Ground-state bootstrap of a soft mode with two components

On the whole of ℝ², with ħ = 1, H = ½(p_x² + p_y²) + V and
  V = −0.5(x² + y²) + 0.25(x² + y²)² + 3x²y² − 3x.
Bound the ground energy E₀ on both sides.

Bounds, including derived ones, are rounded outwards (lower ones down, upper ones up). Widths and growth factors come from the printed numbers, and keep two significant digits.

Expanded, V = 0.25x⁴ + 3.5x²y² + 0.25y⁴ − 0.5x² − 0.5y² − 3x. The ground state is invariant under y → −y. The partial derivatives of V are
  V_x = x³ + 7xy² − x − 3
  V_y = 7x²y + y³ − y
Stationarity, ⟨[H, O]⟩ = 0, gives
  O = xp_x: ⟨p_x²⟩ = ⟨x⁴⟩ + 7⟨x²y²⟩ − ⟨x²⟩ − 3⟨x⟩
  O = yp_y: ⟨p_y²⟩ = 7⟨x²y²⟩ + ⟨y⁴⟩ − ⟨y²⟩
  O = p_x: ⟨x³⟩ + 7⟨xy²⟩ − ⟨x⟩ − 3 = 0
So E₀ = ⟨ε⟩, with ε = 0.75x⁴ + 10.5x²y² + 0.75y⁴ − x² − y² − 4.5x.

Every state has ⟨O†O⟩ ≥ 0, and the ground state also has ⟨O†[H, O]⟩ ≥ 0, as O cannot lower its energy. For O = ∂_x + W, with a polynomial W, these are ⟨P⟩ ≥ 0 and ⟨N⟩ ≥ 0, where
  P = xV_x + W² − W_x, N = ½V_xx − 2WV_x + 0.5|∇W|², and likewise in the other variables.

From below:
  O = ∂_x − 1.8 + 0.5x + 0.6x² + 0.6y²: P₁ = 1.36x⁴ + 7.72x²y² + 0.36y⁴ + 0.6x³ + 0.6xy² − 2.91x² − 2.16y² − 6x + 2.74
  O = ∂_y + 0.3y + 2.3xy: P₂ = 12.29x²y² + y⁴ + 1.38xy² − 0.91y² − 2.3x − 0.3
  ε − 0.507P₁ − 0.508P₂ + 0.014V_x = 0.06048x⁴ + 0.34264x²y² + 0.05948y⁴ − 0.2902x³ − 0.90724xy² + 0.47537x² + 0.5574y² − 0.3036x − 1.27878
This equals −1.346 + Σ vᵀGv, where the positive pivots of G's Gaussian elimination show that it is a sum of squares:
  v = (y², x², x, 1), G = [0.05948, 0.05382, −0.13162, 0.0572; 0.05382, 0.06048, −0.1451, 0.0628; −0.13162, −0.1451, 0.34977, −0.1518; 0.0572, 0.0628, −0.1518, 0.06722], pivots ≈ 0.059, 0.012, 0.0011, 0.0012
  v = (xy, y), G = [0.235, −0.322; −0.322, 0.443], pivots ≈ 0.24, 0.0018
Hence E₀ ≥ −1.346.

From above:
  O = ∂_x + 3x: N₃ = −6x⁴ − 42x²y² + 7.5x² + 3.5y² + 18x + 4
  O = ∂_y + 2.9y: N₄ = −40.6x²y² − 5.8y⁴ + 3.5x² + 7.3y² + 3.705
  −ε − 0.2N₃ − 0.27N₄ − 0.86V_x = 0.45x⁴ + 8.862x²y² + 0.816y⁴ − 0.86x³ − 6.02xy² − 1.445x² − 1.671y² + 1.76x + 0.77965
This equals −1.3 + Σ vᵀGv:
  v = (y², x², x, 1), G = [0.816, 0.596, −0.56, −1.2465; 0.596, 0.45, −0.43, −0.933; −0.56, −0.43, 0.421, 0.88; −1.2465, −0.933, 0.88, 2.07965], pivots ≈ 0.82, 0.015, 0.0067, 0.13
  v = (xy, y), G = [7.67, −2.45; −2.45, 0.822], pivots ≈ 7.7, 0.039
Hence E₀ ≤ 1.3.

Give weight 1 to x and y and weight 2 to each momentum. Both conditions, for all O up to a total weight, and stationarity, for products of two such O, form a semidefinite program in the moments. Its least and greatest ⟨H⟩ bound E₀, and its duals are checked exactly. The width between the bounds is relative to the zero-point energy, E₀ − min V ≈ 3.16.

constraints | free moments | lower | upper | width | seconds
⟨V⟩ with position moments only | 8 | −4.4600 | none | — | 0.02
weight 2, without ⟨O†[H, O]⟩ ≥ 0 | 7 | −1.343 | none | — | 0.02
weight 2 (8 operators) | 10 | −1.343 | 1.07 | 0.76 | 0.04
weight 3 (16 operators) | 20 | −1.3076 | −1.251 | 0.018 | 0.08
weight 4 (30 operators) | 30 | −1.29993 | −1.2984 | 4.8×10⁻⁴ | 0.2
weight 5 (50 operators) | 48 | −1.29978798 | −1.2997820 | 1.9×10⁻⁶ | 0.9
weight 6 (80 operators) | 65 | −1.29978711 | −1.29978708 | 9.5×10⁻⁹ | 3

Trial states give E₀ ≤ −1.220 (Hartree product) and E₀ ≤ −1.29978709 (44 oscillator states a variable). The bootstrap's upper bound passes the first at weight 3.

With constraints left out at weight 4, each bound's distance from the opposite end of the best interval, [−1.29978711, −1.29978709], grows by the factor in brackets:

restriction | lower | upper
no O above weight 2 mixes variables | −1.312 (×85) | −0.92 (×270)
⟨O†O⟩ only without momenta | −1.341 (×290) | −1.03 (×190)
⟨O†O⟩ only to weight 3 | −1.3028 (×21) | −1.289 (×7.8)
no O of weight 4 acts on x | −1.3019 (×15) | −1.279 (×15)
no O of weight 4 acts on y | −1.3027 (×20) | −1.275 (×18)

The same constraints bound other means. The further columns are uncertified.

mean of | certified at weight 4 | a loose optimum at weight 2, without ⟨O†[H, O]⟩ ≥ 0 | Hartree product state
x | [1.2797, 1.2809] | 1.25 | 1.30
x² | [1.8785, 1.8810] | 1.82 | 1.91
y² | [0.16303, 0.16388] | 0.16 | 0.14
x²y² | [0.24966, 0.24989] | 0.24 | 0.27
x⁴ | [5.0838, 5.0910] | 4.88 | 5.11
p_x² | [1.1138, 1.1167] | 1.01 | 1.17

O = y − 0.7xy + 0.14x²y + 0.06y³ has zero mean, ⟨O[H, O]⟩ ≤ 0.1121 and ⟨O²⟩ ≥ 0.0421, so E₁ − E₀ ≤ 2.663 (diagonalization gives 1.963). The variance of y is at least 0.163, so the dipole sum rule makes its polarizability at least 4 × 0.163² ≥ 0.106. The harmonic approximation min V + ½Σω, with min V ≈ −4.460 and ω ≈ 2.72, 4.31, gives −0.945, which is provably too high.